Spin conditions in density-matrix bounds: Ga₂⁻, (7e, 8o)

The bond length is set to 2.50 Å. H is the Coulomb Hamiltonian of 7 electrons in the 8 natural orbitals of a CASSCF/def2-SVP solution, averaged equally over ⁴B₁g and ²B₂u, with 28 inner orbitals (7 ag, 1 b₁g, 3 b₂g, 3 b₃g, 1 au, 7 b₁u, 3 b₂u, 3 b₃u) kept full. This finite model is defined by its integrals in double precision, and its lower bounds say nothing about the continuum.

Orbitals (D2h labels; main atomic weights):
1 (ag): σ; Ga 4s 90%, Ga 4p 9%
2 (b₁u): σ*; Ga 4s 72%, Ga 4p 27%
3 (b₃u), 4 (b₂u): π; Ga 4p 99%
5 (ag): σ; Ga 4p 88%, Ga 4s 9%
6 (b₂g): π*; Ga 4p 99%
7 (b₃g): π*; Ga 4p 100%
8 (b₁u): σ*; Ga 4p 72%, Ga 4s 25%

The determinant Φ with occupations |22111000⟩ and unpaired spins up lies at −3845.9908 hartree. E is H's lowest quartet eigenvalue, in millihartree (mEh) from there, and −E will be called the correlation energy. How much does each way of imposing the spin tighten the lower bound, and can the bounds order the quartet and the doublet of this H?

Energy bounds are rounded outwards (lower ones down, upper ones up). The gaps and percentages that follow come from the printed numbers.

⟨H⟩ is linear in the one- and two-electron density matrices (the moments), so its minimum under conditions that every state obeys is a lower bound, here certified in interval arithmetic. The minimizing moments are called the optimum. With annihilators a, occupations n = a†a and their total N, ⟨B†B⟩ ≥ 0 for any linear combination B of monomials aa (D), a†a† (Q) or a†a (G). For aaa (T1) or a†aa (T2), the three-electron terms cancel in ⟨B†B + BB†⟩ ≥ 0. T2′ is ⟨B†B + CC†⟩ ≥ 0, where C is of type a†aa and B adds single annihilators to it.

Full CI (176 ⁴B₁g functions) gives a state Ψ with the leading weights |22111000⟩ 0.906, |21012100⟩ 0.014, |21102010⟩ 0.012, |22001110⟩ 0.0098, |21111001⟩ 0.0084, |11121010⟩ 0.0060 and occupations 1.974, 1.915, 0.978, 0.979, 1.017, 0.055, 0.053, 0.028. Ψ proves E ≤ −49.884 and is numerically exact, so a lower bound's gap to that is its own slack. The lowest doublet (²B₂u, led by |22210000⟩ 0.826, |22012000⟩ 0.030) is at most −25.161, the lowest sextet (⁶B₂u, led by |21111100⟩ 0.931, |12101110⟩ 0.031) is at most 75.4 and the lowest octet (⁸B₁u, led by |11111110⟩ 0.997, |10111111⟩ 0.0028) is at most 269.5.

With only ⟨X(N − 7)⟩ = 0, for X = 1 or a†a, every spin is admitted. ⟨X(S_z − 3/2)⟩ = 0 admits every S ≥ 3/2. ⟨S²⟩ = 15/4 on spin-averaged moments admits mixtures, such as 5/8 doublet and 3/8 sextet (5/8×3/4 + 3/8×35/4 = 15/4). Those trial states give 5/8×(−25.161) + 3/8×75.4 ≈ 12.5, which is above E, so this mixture does no harm. One can also fix ⟨S²⟩ together with any S_z of the quartet. In the top component, S_z = 3/2, which is Ψ's and has 5 ↑ and 2 ↓ electrons, ⟨S₋S₊⟩ = 15/4 − 3/2×5/2 = 0, so ⟨XS₊⟩ = 0 as well.

Lower bounds on E, with gaps over the correlation energy (– was not run):
imposed | moments | DQG | DQG+T1 | DQG+T1+T2′ | seconds | ⟨S²⟩ at DQG
no spin | 202 | −84.9 (70%) | −73.5 (47%) | −53.27 (6.8%) | 0.07/0.2/0.7 | 3.31
S², averaged | 202 | −82.7 (66%) | −68.84 (38%) | −53.12 (6.5%) | 0.09/0.1/0.6 | 3.75
S_z = 3/2 alone | 480 | −57.63 (16%) | −53.95 (8.2%) | – | 0.2/0.4 | 3.83
S², S_z = 1/2 | 480 | −79.9 (60%) | −66.15 (33%) | – | 0.2/0.4 | 3.75
S², S_z = 3/2, S₊ | 480 | −57.42 (15%) | −53.82 (7.9%) | −50.193 (0.62%) | 0.2/0.4/2.8 | 3.75

The top component closes 77% of the averaged DQG gap.

With S_z = 3/2 alone, the DQG optimum breaks ⟨XS₊⟩ = 0 for X = a†₅↓a₅↑.
term of XS₊ | Ψ | that optimum
a†₁↑a†₅↓a₅↑a₁↓ | −0.001 | 0.002
a†₂↑a†₅↓a₅↑a₂↓ | 0.000 | 0.000
a†₃↑a†₅↓a₅↑a₃↓ | −0.002 | −0.001
a†₄↑a†₅↓a₅↑a₄↓ | −0.002 | −0.002
n₅↓ − n₅↑n₅↓ | 0.008 | 0.021
a†₅↓a†₆↑a₆↓a₅↑ | 0.000 | 0.003
a†₅↓a†₇↑a₇↓a₅↑ | 0.000 | 0.003
a†₅↓a†₈↑a₈↓a₅↑ | −0.001 | −0.002
sum | 0.002 (0 before rounding) | 0.024

Even in the top component, the DQG optimum violates T1, for example on orbitals 1 [σ], 3, 4 [π] and 6, 7 [π*]. Take B₁ = a₄↑a₃↑a₁↓ and B₂ = a₇↑a₆↑a₁↓ (braces are anticommutators).
rounded mean of | Ψ | DQG
{B₁†, B₁} = n₁↓n₃↑n₄↑ + (1−n₁↓)(1−n₃↑)(1−n₄↑) = 1 − n₁↓ − n₃↑ − n₄↑ + n₁↓n₃↑ + n₁↓n₄↑ + n₃↑n₄↑ | 0.935 | 0.932
{B₂†, B₂} = n₁↓n₆↑n₇↑ + (1−n₁↓)(1−n₆↑)(1−n₇↑) | 0.017 | −0.004
{B₁†, B₂} = [n₁↓ + (1−n₁↓)]a†₃↑a†₄↑a₇↑a₆↑ = a†₃↑a†₄↑a₇↑a₆↑ | −0.097 | −0.106
The last column's −0.004 for B₂ is already impossible, and the cross term makes it worse. For B = B₁ + 6B₂, ⟨B†B + BB†⟩ = 0.932 − 36×0.004 − 12×0.106 = −0.484, against 0.383 in Ψ. Alone, this 2×2 block gives E ≥ −57.28, closing 1.9% of the gap.

There too, the DQG optimum violates T2, for example on orbitals 1 [σ], 3, 4 [π] and 6, 7 [π*]. Take B₁ = a†₆↑a₄↑a₁↓ and B₂ = a†₃↑a₇↑a₁↓.
rounded mean of | Ψ | DQG
{B₁†, B₁} = n₁↓n₄↑(1−n₆↑) + (1−n₁↓)(1−n₄↑)n₆↑ = n₆↑ + n₁↓n₄↑ − n₁↓n₆↑ − n₄↑n₆↑ | 0.926 | 0.922
{B₂†, B₂} = n₁↓(1−n₃↑)n₇↑ + (1−n₁↓)n₃↑(1−n₇↑) | 0.021 | 0.004
{B₁†, B₂} = −[n₁↓ + (1−n₁↓)]a†₃↑a†₄↑a₇↑a₆↑ = −a†₃↑a†₄↑a₇↑a₆↑ | 0.097 | 0.106
In the last column the cross term's size exceeds the Cauchy–Schwarz limit √(0.922×0.004) = 0.061. For B = B₁ − 6B₂, ⟨B†B + BB†⟩ = 0.922 + 36×0.004 − 12×0.106 = −0.206, against 0.518 in Ψ. Alone, this 2×2 block gives E ≥ −57.39, closing 0.4% of the gap.

With averaged moments, the DQG optimum violates T1, for example on orbitals 3 [π] and 6 [π*]. For B = a₆↑a₃↓a₃↑, {B†, B} = n₃↑n₃↓n₆↑ + (1−n₃↑)(1−n₃↓)(1−n₆↑) = 1 − n₃↑ − n₃↓ − n₆↑ + n₃↑n₃↓ + n₃↑n₆↑ + n₃↓n₆↑ has the mean 0.020 in the averaged Ψ, but −0.014 in that optimum.

The doublet is bounded with averaged moments and ⟨S²⟩ = 3/4. With the top component's bounds and the two trial energies, that encloses its height above the quartet.
conditions | doublet ≥ | at least | at most
DQG | −68.6 | −68.6 − (−49.884) = −18.716 | −25.161 − (−57.42) = 32.259
DQG+T1 | −57.3 | −57.3 − (−49.884) = −7.416 | −25.161 − (−53.82) = 28.659
DQG+T1+T2′ | −30.81 | −30.81 − (−49.884) = 19.074 | −25.161 − (−50.193) = 25.032
DQG+T1+T2′ proves that the quartet is the lower of the two in these orbitals, and the last rung pins the splitting to a width of 5.958, or 24% of the trial energies' difference.